Weighted cluster bounds for the depleted Kondo model on the chain of edge-sharing hexagons at n = 1

Spin-½ electrons move on an infinite one-dimensional lattice with sites A, B, C and D in each cell. Each site i of kind B or C also has a localized spin ½, labelled i′. Each cell's bonds, with the far end's cell offset in brackets, are of three types:
  α (legs): A–B, B–A(1), with t = 1
  β (legs): C–D, D–C(1), with t = 1
  γ (rungs): A–C, with t = 1.5
Coordination numbers are 3 for A and C, and 2 for B and D.

  H = −Σ_bonds t T_ij + Σ_sites J_K S_i·S_i′,

with T_ij = Σ_σ (c†_iσ c_jσ + h.c.) and S_i the spin at i. Here J_K = 0 on A and D; J_K = −2 on B and C. There is n = 1 electron per site, and e is the ground-state energy per site. How well do clusters of 2 to 6 sites, and stars, bound e from below?

Bounds are rounded outwards (lower ones down, upper ones up), and levels are rounded down unless marked “about”. Gaps and percentages come from the printed numbers.

Single bonds. Sharing each site's terms equally among its bonds writes H as a sum of two-site operators h.
  α, 2 per cell (1 = A, 2 = B): h = −T_12 − S_2·S_2′. With N = 0 to 4 electrons the lowest levels are 0, −0.125 − 0.125√65 ≥ −1.1328, −2.0373, −0.125 − 0.125√65 ≥ −1.1328 and 0.
  β, 2 per cell (1 = C, 2 = D): h = −T_12 − (2/3) S_1·S_1′. The levels are 0, −1/12 − (1/12)√145 ≥ −1.0868, −2.0179, −1/12 − (1/12)√145 ≥ −1.0868 and 0.
  γ, 1 per cell (1 = A, 2 = C): h = −1.5 T_12 − (2/3) S_2·S_2′. The levels are 0, −1/12 − (5/12)√13 ≥ −1.5857, −3.0125, −1/12 − (5/12)√13 ≥ −1.5857 and 0.
The minima add, so e ≥ [2 × (−2.0373) + 2 × (−2.0179) − 3.0125]/4 ≥ −2.7808.

Stars. Give each site its own terms and half of each of its bonds. Its neighbours then enter through a single orbital 2, with hopping ½√(Σt²).
  A: Σt² = 2 × 1² + 1.5², so h = −√1.0625 T_12, with lowest level −0.5√17 ≥ −2.0616 at N = 2.
  B: Σt² = 2 × 1², so h = −√0.5 T_12 − 2 S_1·S_1′, with lowest level −1.5678 at N = 2.
  C: Σt² = 2 × 1² + 1.5², so h = −√1.0625 T_12 − 2 S_1·S_1′, with lowest level −2.1828 at N = 2.
  D: Σt² = 2 × 1², so h = −√0.5 T_12, with lowest level −√2 ≥ −1.4143 at N = 2.
So e ≥ [−2.0616 − 1.5678 − 2.1828 − 1.4143]/4 ≥ −1.8067.

Upper bounds come from trial states. Uncorrelated sites, filled at random so as to minimize just the on-site terms, have energy −0.25. A Fermi sea among frozen local spins (a net spin of 0.26 per site) gives e ≤ −1.5694. Matrix-product states of bond dimension 16, 40 and 100 give e ≤ −1.5642, −1.5841 and −1.5881, the last with Sᶻ = 1 per cell. A gap is the distance from a lower bound to −1.5881, relative to the energy −0.25 + 1.5881 = 1.3381 gained over the uncorrelated sites.

Anderson's clusters. Averaging a ground state over the lattice's symmetries keeps its energy and gives equivalent terms equal means. So if a cluster operator h has the same total coefficient, for each type of term, as one cell of H, then 4e = ⟨h⟩, which is at least the lowest level λ of h over all sectors of particle number and Sᶻ. Particle–hole symmetry makes a chemical potential unnecessary. A cluster's means refer to the lowest state of h, or to a mixture if there are several. Several clusters (I, II, …) may share h, and then their λ add. In equal sharing, each of them counts once for every symmetric copy that it has per cell. The table gives the lower bound on e when each total is shared equally, and when the shares are optimized. Sites are named by position, so B1 is site B of cell 1.
row | sites | shape | bonds | largest sector | equal weights | optimized | gap | seconds
(a) | A0 B0 C0; A0 C0 D0 | path; path | 1α 1γ; 1β 1γ | 28 | −2.2260 | −2.1839 | 45% | 0.1
(b) | A0 B0 C0; C0 D0 C1 | path; path | 1α 1γ; 2β | 28 | −2.0840 | −2.0805 | 37% | <0.1
(c) | A0 B0 C0 D0 | path | 1α 1β 1γ | 104 | −2.1738 | −2.1738 | 44% | <0.1
(d) | A0 B0 C0 D0 A1 | path | 2α 1β 1γ | 325 | −1.9556 | −1.9497 | 27% | 0.2
(e) | B0 D0 A1 B1 C1 | tree | 2α 1β 1γ | 650 | −1.9494 | −1.9494 | 27% | 0.1
(f) | A0 B0 C0 D0 A1 C1 | 6-ring | 2α 2β 2γ | 2136 | −1.8817 | −1.8817 | 22% | 0.6
(g) | B0 D0 A1 B1 C1 D1 | tree | 2α 2β 1γ | 2136 | −1.6901 | −1.6901 | 7.6% | 0.3
With equal weights (c) loses to some smaller cluster. At equal size, optimized (g) beats (f) despite having fewer bonds.

Number the sites as listed, from 1. Row (a) has bonds α 12, γ 13 in I and β 23, γ 12 in II. Its optimized weights round to
  h on I = −2 T_12 − 0.68 T_13 − 2 S_2·S_2′.
  h on II = −2 T_23 − 0.82 T_12 − 2 S_2·S_2′.
With 0, 1, 2, … electrons the lowest levels are about 0.00, −2.35, −4.305, −4.342, −4.305, −2.35, 0.00 on I; 0.00, −2.43, −4.393, −4.393, −4.393, −2.43, 0.00 on II. The proved minima give e ≥ [−4.3421 − 4.3933]/4 ≥ −2.1839.

Row (b) has bonds α 12, γ 13 in I and β 12 23 in II. Its optimized weights round to
  h on I = −2 T_12 − 1.5 T_13 − 2 S_2·S_2′.
  h on II = −2(T_12 + T_23)/2 − 2(S_1·S_1′ + S_3·S_3′)/2.
The levels are about 0.00, −2.68, −5.08, −5.224, −5.08, −2.68, 0.00 on I; 0.00, −1.54, −2.92, −3.098, −2.92, −1.54, 0.00 on II. The proved minima give e ≥ [−5.2237 − 3.0981]/4 ≥ −2.0805.

Row (d) has bonds α 12 25, β 34, γ 13. In its certificate, h is the sum over rows of the coefficient times the average of the operators.
operators | equal share | mean at equal shares (uncertified) | optimized coefficient, rounded
T_ij on α bonds, total −2:
  T_12 | 1/2 | 1.15 | −1.13
  T_25 | 1/2 | 1.50 | −0.87
The terms that leave no choice add −2 T_34 − 1.5 T_13 − 2 S_2·S_2′ − 2 S_3·S_3′.
The levels are about 0.00, −2.88, −5.36, −6.77, −7.799, −7.799, −7.799, −6.77, −5.36, −2.88, 0.00. The proved minimum gives e ≥ −7.7986/4 ≥ −1.9497. Equal weights let ⟨T_25⟩ exceed ⟨T_12⟩ by 0.35, and the optimum brings both to about 1.32.

Reweighting (d) gains 0.0059, or 1.6% of its gap at equal weights.

The gap 0.3616 of (d) splits among the terms of H by the difference of their uncertified means:
term | coefficient per site | mean in the bound | in the best trial state | part of the gap
T_ij on α bonds | −0.5 | 1.318 | 1.073 | 0.123
T_ij on β bonds | −0.5 | 1.706 | 1.075 | 0.316
T_ij on γ bonds | −0.375 | 0.971 | 1.117 | −0.055
S_i·S_i′ on B | −0.5 | 0.088 | 0.118 | −0.015
S_i·S_i′ on C | −0.5 | 0.059 | 0.073 | −0.007

Result: −1.6901 ≤ e ≤ −1.5881, a gap of 7.6%. The lower bound comes from row (g), by a separate certificate that is not shown. The best mean-field energy found, −1.5694, is too high by 0.0187 to 0.1207.